Temple's bound for He₂H₆⁹⁺ as a piece of the diamond lattice

Nuclei 1–8, of charges 1, 2, 1, 1, 1, 1, 1, 2, are fixed at (0,1,3), (1,0,2), (2,1,1), (3,0,0), (3,2,2), (3,4,0), (4,1,3) and (4,3,1), in units of 1.2/√3. An electron in ℝ³, at distances r₁, …, r₈ from them, has H = −½Δ − 1/r₁ − 2/r₂ − 1/r₃ − … − 1/r₇ − 2/r₈ in atomic units. We enclose its ground energy E from a trial function's mean ⟨H⟩ and variance σ².

Bounds are rounded outwards (lower ones down, upper ones up), and gaps come from the printed numbers. Each basis's ⟨H⟩ and Eckart's numerator are rounded up, and ρ and Eckart's denominator down.

The point group C₂ makes the sites within {1,6}, {2,8}, {3,5} and {4,7} equivalent. The distances, which the sums use unrounded, are
site | to 1 | to 2 | to 3 | to 4 | to 5 | to 6 | to 7 | to 8 | others' charge/distance, summed | ⟨H⟩ in its 1s orbital
1 | 0 | 1.2 | 1.96 | 3.02 | 2.30 | 3.6 | 2.77 | 3.39 | 4.17 | −4.28
2 | 1.2 | 0 | 1.2 | 1.96 | 1.96 | 3.39 | 2.30 | 3.02 | 4.08 | −6.03
3 | 1.96 | 1.2 | 0 | 1.2 | 1.2 | 2.30 | 1.96 | 1.96 | 5.81 | −5.51
4 | 3.02 | 1.96 | 1.2 | 0 | 1.96 | 2.77 | 2.30 | 2.30 | 4.36 | −4.55

The ground state has no node, so the group leaves it unchanged, and all trial functions below are invariant too. If ρ is at most the next level of that symmetry, then ⟨(H−E)(H−ρ)⟩ ≥ 0, so E ≥ ⟨H⟩ − σ²/(ρ − ⟨H⟩) once ⟨H⟩ < ρ. Birman–Schwinger with N Sturmian shells on each of the 8 sites and a bounded tail certifies these floors under the first three such levels:
N | lowest | second | third | time
2 | −11.0 | −8.36 | −8.09 | 20 ms
4 | −7.21 | −5.97 | −4.90 | 40 ms
6 | −6.67 | −5.50 | −4.60 | 0.1 s
8 | −6.59 | −5.35 | −4.57 | 0.8 s
9 | −6.575 | −5.318 | −4.559 | 1.7 s
So take ρ = −5.32.

As a first trial function u, add up
−e^(−0.3rᵢ²) + e^(−2.5rᵢ²) for i = 1,6;
10e^(−2.5rᵢ²) for i = 2,8;
2e^(−0.3rᵢ²) + 8e^(−2.5rᵢ²) for i = 3,5;
−e^(−0.3rᵢ²) + e^(−2.5rᵢ²) for i = 4,7.
With T = −½Δ and V = T − H, normalized u has ⟨T⟩ = 1.999, ⟨V⟩ = 8.173, ‖Tu‖² = 10.129, 2⟨Tu,Vu⟩ = 41.183 and ⟨V²⟩ = 74.639. So ⟨H⟩ is in [−6.175, −6.174] and σ² = ‖Hu‖² − ⟨H⟩² ≈ 10.129 − 41.183 + 74.639 − 38.125, from unrounded integrals, is at most 5.46, which gives E ≥ −6.175 − 5.46/0.854 ≥ −12.6.

Now give each site Gaussians with exponents 0.06×2.5ʲ, j = 0–31 for s, 1–10 for p, 1–6 for d and 2–4 for f, and keep their combinations of that symmetry; the interval integrals take 21 s. Temple uses the Ritz vector, and Lehmann's bound is Temple's maximized over the basis, which grows in j or in angular momentum, whichever gives the smaller σ². The split is the percentage of σ² within 0.08 of a site, from 0.08 to 0.8, and beyond 0.8 (uncertified).
basis | size | ⟨H⟩ | σ² ≤ | split | Temple | Lehmann | its gap/(−E)
s, j≤3 | 16 | −6.346 | 2.40 | 37/52/11 | −8.69 | −8.01 | 25%
s, j≤6 | 28 | −6.496 | 2.13 | 80/17/3 | −8.31 | −7.33 | 13%
s, j≤10 | 44 | −6.501 | 0.611 | 66/23/11 | −7.02 | −6.87 | 5.6%
s, j≤15 | 64 | −6.501 | 0.254 | 17/56/27 | −6.72 | −6.71 | 3.2%
sp, j≤15 | 184 | −6.5427 | 0.0507 | 82/12/6 | −6.585 | −6.574 | 0.48%
sp, j≤20 | 204 | −6.54270 | 0.0133 | 32/45/23 | −6.5536 | −6.5527 | 0.15%
spd, j≤20 | 324 | −6.54344 | 0.00480 | 88/8/4 | −6.5474 | −6.5472 | 0.057%
spd, j≤25 | 344 | −6.543449 | 0.00103 | 43/38/19 | −6.54430 | −6.54423 | 0.012%
spdf, j≤25 | 428 | −6.543471 | 0.000572 | 76/18/6 | −6.54394 | −6.54393 | 0.0070%
spdf, j≤31 | 452 | −6.543471 | 0.000174 | 19/59/22 | −6.54362 | −6.54361 | 0.0021%
In the last row Temple's bound is 0.000174/1.22 ≈ 0.00014 under ⟨H⟩, and beats the Sturmian floor −6.575.

Raising the top exponent from 5.5×10⁶ to 5.3×10⁸ divides σ² by 4.7 and lifts Temple's bound by 0.0031, while the unrounded ⟨H⟩ moves by less than 10⁻⁹. A missing cusp costs variance in proportion to (charge × ψ)² at the site. The best ψ has |ψ| = 0.11 at {1,6}, |ψ| = 0.78 at {2,8}, |ψ| = 0.52 at {3,5} and |ψ| = 0.13 at {4,7}, which, counting every site, predicts shares of <1%, 89%, 10% and 1%; within 0.08 of the sites, the row spd, j≤20 has <1%, 89%, 10% and 1%. In the row s, j≤6, Lehmann's vector cuts Temple's error, measured from −6.543471, 2.2-fold although only 79% of it is the wanted state; 18% is the last row's second Ritz state, at −5.26.

Leaving out some of the 452 functions moves the two unrounded bounds as follows:
left out | ⟨H⟩ rises by | Lehmann falls by
j>10 | 2.6×10⁻⁵ | 0.13
exponents up to 0.15 | 9.4×10⁻⁸ | 6.6×10⁻⁷
p | 0.0012 | 0.019
d | 0.00024 | 0.0030
f | 2.1×10⁻⁵ | 0.00030
those on {1,6} | 0.00088 | 0.0084
those on {2,8} | 0.085 | 0.068
those on {3,5} | 0.022 | 0.075
those on {4,7} | 0.0011 | 0.0099

The second level's floor from N = 2, −8.36, is under E itself and can't serve as ρ. With ρ = −5.97 from N = 4, Temple's last gap would be 0.00030 in place of 0.00014. Ignoring symmetry, ρ couldn't exceed the first excited level, about −6.142 (uncertified), which would widen the gap at least 3.0-fold. Lehmann's method with two levels under ρ = −4.56 gives E ≥ −6.54356. Its floor for the second level of this symmetry, with the second Ritz value, puts that level in [−5.25581, −5.25556], which is [1.28766, 1.28800] above E. By Eckart's inequality, at most (⟨H⟩ − E)/(ρ − E) ≤ 8.9×10⁻⁵/1.22 ≤ 7.3×10⁻⁵ of the last Ritz vector's squared norm lies outside the true state. Altogether −6.54356 ≤ E ≤ −6.543471.